A one-dimensional cluster ABC with contact forces

The real line holds one particle A of mass 1, one particle B of mass 3 and one particle C of mass 9. H = Σpᵢ²/2mᵢ + Σgᵢⱼδ(xᵢ − xⱼ) over three pairs (ħ = 1), where g(AB) = −3, g(AC) = 1 and g(BC) = −2. Is ABC stable, and where is the bottom E of its spectrum?

Decimal bounds, including those on the margin of stability, are rounded outwards (lower ones down, upper ones up). Percentages come from the printed bounds.

A pair of reduced mass μ has the cusp exp(−κ|x|), with κ = −μg: κ(AB) = 3 × 3/4 = 9/4, κ(AC) = −1 × 9/10 = −9/10 and κ(BC) = 2 × 9/4 = 9/2. So AB is bound at −½ × 9/4 × 3 = −27/8 and BC is bound at −½ × 9/2 × 2 = −9/2.

Hall–Post: the internal kinetic energy is the sum of the pairs' relative ones with weights (mᵢ + mⱼ)/13, and each weight divides that pair's energy. Dropping the AC repulsion leaves E ≥ −(27/8)/(4/13) − (9/2)/(12/13) = −507/32 ≥ −15.8438.

Barta: E is at least the least Hψ/ψ of any positive ψ. The product ψ of the three cusps cancels every δ, and decays in each gap at the rate a = Σκ of the pairs spanning it. With vᵢ = −∂ᵢ ln ψ/mᵢ, the three orderings up to reflection have
ordering | a | v | Hψ/ψ = −Σ½mv² | probability
ABC | 27/20, 18/5 | −27/20, −3/4, 2/5 | −729/800 − 27/32 − 18/25 = −99/40 | 15/26
ACB | 27/20, 27/4 | −27/20, −3/5, 9/4 | −729/800 − 81/50 − 243/32 = −81/8 | 4/13
BAC | 27/4, 18/5 | −9/4, 63/20, 2/5 | −243/32 − 3969/800 − 18/25 = −531/40 | 3/26
The least value, in BAC, proves E ≥ −531/40 = −13.2750. The probabilities go as 1/Πa, and averaging gives E ≤ −243/40 = −6.0750.

The v need not be a gradient. Squaring ∂ᵢ + mᵢvᵢ proves E ≥ −max Σ½mv² whenever the separation speeds of two neighbours, before and after their exchange, add up to at least −2g: 6 for AB, −2 for AC and 4 for BC. The optimum rounds to this, with v reversed and negated in mirror images.
ordering | v | Σ½mv²
ABC | −2.78, −0.97, 0.63 | 7.0616
ACB | −1.05, −0.51, 1.89 | 7.07985
BAC | −1.46, 2.73, 0.19 | 7.0863
In ACB, for instance, AC has 0.54 − 2.54 = −2 with CAB and CB has 2.4 + 1.6 = 4 with ABC. Hence E ≥ −7.0863.

For an upper bound, let the rate in a gap depend freely on the two groups that it separates: a = 1.9 for A–BC, 6.2 for B–AC and 4.3 for C–AB.
ordering | probability | v | Σ½mv² | contacts Σga
ABC | 0.5000 | −1.9, −0.8, 43/90 | 3.792 | −5.7 − 8.6 = −14.3
ACB | 0.3468 | −1.9, −43/90, 31/15 | 9.239 | 1.9 − 12.4 = −10.5
BAC | 0.1532 | −31/15, 1.9, 43/90 | 9.239 | −18.6 + 4.3 = −14.3
The unrounded entries give E ≤ −6.4667, and sums of 3, 8 and 24 such functions give −6.5482, −6.6317 and −6.6458 (0.39 s).

Against E ≤ −6.6458, relative gaps are 138% for Hall–Post, 100% for Barta and 6.5% for the unrounded v, whose bound is −7.0745 (6 ms). Dropping the AC repulsion lowers that to −8.276. Uncertified, the optimum's multipliers (and the trial state) give probability 0.379 (0.458) to ABC, 0.381 (0.378) to ACB and 0.240 (0.164) to BAC, while ⟨δ⟩ is 2.11 (1.95) for AB, 0.80 (1.22) for AC and 4.31 (4.33) for BC.

Thresholds are −9/2 for A + BC, −27/8 for C + AB and 0 for B + AC. So ABC is stable, by at least 2.1458 and at most 2.5745, against A + BC.